Bound states of a network with six attractive vertices and four leads

The wires are AB, BC, BD, BH, CG, DE, DF, DG, FH, HI, IJ, IK, JL of length 1. Half-infinite leads start at C, H, J and L. A continuous ψ has the energy ∫ψ′² + Σαψ(vertex)², with α = −2 at E, I, K and L; α = −1 at A and J; α = 0 at B, C, D and H; α = 1 at F and G. Count the levels λ = −κ² below the continuum, and bound them.

Bounds on λ and κ are rounded outwards (lower ones down, upper ones up), and for the supersolution κ coth κℓ is rounded down and κ/sinh κℓ up. Percentages and factors come from the printed bounds, and are rounded up.

For given vertex values, named after the vertices, the least energy is approached with ψ linear on the wires and nearly constant on the leads:

4B² + 2C² + 4D² − E² + 3F² + 3G² + 3H² + I² + J² − K² − L² − 2AB − 2BC − 2BD − 2BH − 2CG − 2DE − 2DF − 2DG − 2FH − 2HI − 2IJ − 2IK − 2JL
= −(E + D)² − (K + I)² − (L + J)² + 2(J − I/2)² + (3/2)(I − 2H/3)² + 2(C − B/2 − G/2)² + 3(F − D/3 − H/3)² + (5/2)(G − B/5 − 2D/5)² + (64/15)(D − 9B/32 − 5H/64)² + (379/192)(H − 210B/379)² + (931/379)(B − 379A/931)² − (379/931)A².

With four negative squares, there are exactly four negative levels.

Cutting every wire at its midpoint lowers all levels, and forcing ψ = 0 at a vertex's neighbours raises the lowest. Either way, each attractive vertex is left at the centre of a star, whose κ solves one equation.

vertex | cut star | pinned star
A | κ[tanh(κ/2)] = 1, κ ≤ 1.544 | unbound: Σ1/ℓ = 1 ≥ 1
E, K | κ[tanh(κ/2)] = 2, κ ≤ 2.4 | κ[coth(κ)] = 2, κ ≥ 1.91
I | κ[3 tanh(κ/2)] = 2, κ ≤ 1.223 | unbound: Σ1/ℓ = 3 ≥ 2
J | κ[1 + 2 tanh(κ/2)] = 1, κ ≤ 0.624 | unbound: Σ1/ℓ = 2 ≥ 1
L | κ[1 + tanh(κ/2)] = 2, κ ≤ 1.279 | κ[1 + coth(κ)] = 2, κ ≥ 0.796

So −5.76 ≤ λ₁ ≤ −3.64.

For given vertex values, the least energy plus κ²∫ψ² is a quadratic form. Its matrix Q has the diagonal α + κ×(leads) + Σκ coth κℓ and the off-diagonals −κ/sinh κℓ. At κ = 2.01, (κ coth κℓ, κ/sinh κℓ) is (2.083, 0.549) for ℓ = 1. Rounded down and applied to (1, 1, 1, 1, 7, 1, 1, 1, 3, 1, 20, 1), Q gives

A: 1.083×1 − 0.549×1 = 0.534
B: 8.332×1 − 0.549×(1 + 1 + 1 + 1) = 6.136
C: 6.176×1 − 0.549×(1 + 1) = 5.078
D: 8.332×1 − 0.549×(1 + 7 + 1 + 1) = 2.842
E: 0.083×7 − 0.549×1 = 0.032
F: 5.166×1 − 0.549×(1 + 1) = 4.068
G: 5.166×1 − 0.549×(1 + 1) = 4.068
H: 8.259×1 − 0.549×(1 + 1 + 3) = 5.514
I: 4.249×3 − 0.549×(1 + 1 + 20) = 0.669
J: 5.176×1 − 0.549×(3 + 1) = 2.98
K: 0.083×20 − 0.549×3 = 0.013
L: 2.093×1 − 0.549×1 = 1.544

Such a positive vector with no negative row (a supersolution) makes Q positive semidefinite, so λ₁ ≥ −4.0401. In general Q has one negative pivot for each level below −κ². Take the pivots from A to L.

At κ = 2 they are 1.07, 8.02, 6.11, 8.26, 0.038, 5.08, 5.02, 8.12, 4.19, 5.08, 0.00095, 1.95, and at 1.999 the negative one is K's −6.0×10⁻⁵, so −4.0000 ≤ λ₁ ≤ −3.9960.
At κ = 1.961 they are 1.04, 7.86, 6.00, 8.12, 0.0012, 3.76, 3.22, 7.88, 4.08, 4.96, −0.039, 1.94, and at 1.96 the negative ones are F's −1.0 and K's −0.040, so −3.8456 ≤ λ₂ ≤ −3.8416.
At κ = 0.997 they are 0.311, 2.91, 3.37, 4.98, −0.834, 3.50, 3.26, 4.42, 1.77, 2.21, −1.17, 0.0012, and at 0.996 the negative ones are E's −0.84, K's −1.2 and L's −0.00089, so −0.9941 ≤ λ₃ ≤ −0.9920.
At κ = 0.789 they are 0.199, 0.705, 2.03, 2.98, −1.07, 3.19, 2.46, 0.524, 0.042, −17.3, 1.66, −0.587, and at 0.788 the negative ones are E's −1.1, I's −1.2, K's −0.27 and L's −0.12, so −0.6226 ≤ λ₄ ≤ −0.6209.

Against those upper bounds, κ² of the deepest cut stars overstates the binding energies by at most 45%, 50%, a factor of 2.5 and a factor of 2.7, and the supersolution, with κ set just above the numerical ground state's, overstates the first by at most 1.2%.